Testing second-order perturbation theory for a three-term power-law potential in two dimensions

(a) A particle in two dimensions has H = −∇² + V with V = r²/3 + r − 6/r (ħ²/2m = 1). E₀ is its lowest energy with angular momentum ℓ = 1. Let C be the energy through second order in P = r²/3 + r. First order is too high and the second-order term is negative, which suggests E₀ ≥ C. Prove or refute this.
(b) As in (a), with V = r² + r − 6/r and P = r² + r.

Bounds are rounded outwards (lower ones down, upper ones up), and in the proof C is rounded towards E₀. Gaps and percentages come from the rounded numbers as printed.

(a) Writing ψ = re^(iθ)f(r) makes f a radial function in 4 dimensions, with ∇²f = f″ + 3f′/r and weight r³.

Without P the state is φ = e^(−2r), at energy −4. Averaging over the normalized φ², ⟨rⁿ⁺¹⟩/⟨rⁿ⟩ = (n + 4)/4, so ⟨r⟩ = 1, ⟨r²⟩ = 5/4, ⟨r³⟩ = 15/8, ⟨r⁴⟩ = 105/32 and ⟨r⁵⟩ = 105/16. Then the first order is ⟨r²/3 + r⟩ = 5/12 + 1 = 17/12. The correction gφ solves −∇²g + 4g′ = −r²/3 − r + 17/12, and matching powers gives g = −r³/36 − 17r²/96. The second order is
  ⟨g(P − 17/12)⟩ = ⟨−r⁵/108 − 25r⁴/288 − 119r³/864 + 289r²/1152⟩ = −35/576 − 875/3072 − 595/2304 + 1445/4608 = −2675/9216
so C = −4 + 17/12 − 2675/9216 = −26483/9216 < −2.8735.

For real W(r), integrating ‖f′ + Wf‖² by parts gives H = A†A + U, with A = d/dr + W and U = V + div W − W², where div W = W′ + 3W/r (it is enough to treat f that vanish near r = 0). As A†A ≥ 0, E₀ ≥ inf U, and a number lies under U if the difference can be written with no negative term. With W = br + a, U = (1/3 − b²)r² + (1 − 2ab)r + 4b − a² + (3a − 6)/r, and inf U is largest near a = 2.00 and b = 0.344. For W = r/3 + 2,
  div W = 4/3 + 6/r and W² = r²/9 + 4r/3 + 4
  U = 2r²/9 − r/3 − 8/3
  U + 67/24 = 2r²/9 − r/3 + 1/8 = (2/9)(r − 3/4)² ≥ 0
so E₀ ≥ −67/24 > −2.7917. That exceeds C, so the claim is true here.

Upper bound. The mean energy of any trial state is at least E₀. The state f = e^(−ar) has ⟨rⁿ⁺¹⟩/⟨rⁿ⟩ = (n + 4)/(2a), and kinetic energy a². So ⟨H⟩ = a² + 5/(3a²) + 2/a − 4a, which has a minimum near a = 2.32, and a = 7/3 gives E₀ ≤ 49/9 + 15/49 + 6/7 − 28/3 = −1202/441 < −2.7256.

A more flexible state does better. Take f = (1 + 7r/5)φ with φ = e^(−3r), so that f′/φ = −21r/5 − 8/5. Averaging over the normalized φ², ⟨rⁿ⁺¹⟩/⟨rⁿ⟩ = (n + 4)/6, so ⟨1/r⟩ = 2, ⟨r⟩ = 2/3, ⟨r²⟩ = 5/9, ⟨r³⟩ = 5/9 and ⟨r⁴⟩ = 35/54. Then
  norm = ⟨49r²/25 + 14r/5 + 1⟩ = 49/45 + 28/15 + 1 = 178/45
  kinetic = ⟨441r²/25 + 336r/25 + 64/25⟩ = 49/5 + 224/25 + 64/25 = 533/25
  potential = ⟨49r⁴/75 + 217r³/75 + 47r²/15 − 269r/25 − 84/5 − 6/r⟩ = 343/810 + 217/135 + 47/27 − 538/75 − 84/5 − 12 = −130417/4050
and E₀ ≤ (533/25 − 130417/4050)/(178/45) < −2.7509.

So −2.7917 ≤ E₀ ≤ −2.7509, a gap of 0.77% of the kinetic energy (5.31). Numerically (uncertified) E₀ ≈ −2.75487. On the same scale the lower bound misses it by 0.69%, and the upper bounds −2.7256 and −2.7509 by 0.55% and 0.075%. C ≈ −2.87359 lies below the numerical E₀ by 2.2% of that scale.

(b) Without P the state is φ = e^(−2r), at energy −4. Averaging over the normalized φ², ⟨rⁿ⁺¹⟩/⟨rⁿ⟩ = (n + 4)/4, so ⟨r⟩ = 1, ⟨r²⟩ = 5/4, ⟨r³⟩ = 15/8, ⟨r⁴⟩ = 105/32 and ⟨r⁵⟩ = 105/16. Then the first order is ⟨r² + r⟩ = 5/4 + 1 = 9/4. The correction gφ solves −∇²g + 4g′ = −r² − r + 9/4, and matching powers gives g = −r³/12 − 9r²/32. The second order is
  ⟨g(P − 9/4)⟩ = ⟨−r⁵/12 − 35r⁴/96 − 3r³/32 + 81r²/128⟩ = −35/64 − 1225/1024 − 45/256 + 405/512 = −1155/1024
so C = −4 + 9/4 − 1155/1024 = −2947/1024 < −2.877.

With W = a, U = r² + r − a² + (3a − 6)/r, and inf U is largest near a = 2.32. For W = 7/3,
  div W = 7/r and W² = 49/9
  U = r² + r − 49/9 + 1/r
  r(U + 71/25) = r³ + r² − 586r/225 + 1 = r(r − 5/8)² + (9/4)(r − 2/3)² + 71r/14400 ≥ 0
so E₀ ≥ −71/25 = −2.84. That exceeds C, so the claim is true here.

Upper bound. The state f = e^(−ar) has ⟨rⁿ⁺¹⟩/⟨rⁿ⟩ = (n + 4)/(2a), and kinetic energy a². So ⟨H⟩ = a² + 5/a² + 2/a − 4a, which has a minimum near a = 2.49, and a = 5/2 gives E₀ ≤ 25/4 + 4/5 + 4/5 − 10 = −43/20 = −2.15.

A more flexible state does better. Take f = (1 + 2r)φ with φ = e^(−10r/3), so that f′/φ = −20r/3 − 4/3. Averaging over the normalized φ², ⟨rⁿ⁺¹⟩/⟨rⁿ⟩ = 3(n + 4)/20, so ⟨1/r⟩ = 20/9, ⟨r⟩ = 3/5, ⟨r²⟩ = 9/20, ⟨r³⟩ = 81/200 and ⟨r⁴⟩ = 1701/4000. Then
  norm = ⟨4r² + 4r + 1⟩ = 9/5 + 12/5 + 1 = 26/5
  kinetic = ⟨400r²/9 + 160r/9 + 16/9⟩ = 20 + 32/3 + 16/9 = 292/9
  potential = ⟨4r⁴ + 8r³ + 5r² − 23r − 24 − 6/r⟩ = 1701/1000 + 81/25 + 9/4 − 69/5 − 24 − 40/3 = −131827/3000
and E₀ ≤ (292/9 − 131827/3000)/(26/5) < −2.211.

So −2.840 ≤ E₀ ≤ −2.211, a gap of 10% of the kinetic energy (6.02). Numerically (uncertified) E₀ ≈ −2.2234. On the same scale the lower bound misses it by 10%, and the upper bounds −2.150 and −2.211 by 1.2% and 0.21%. C ≈ −2.8779 lies below the numerical E₀ by 11% of that scale.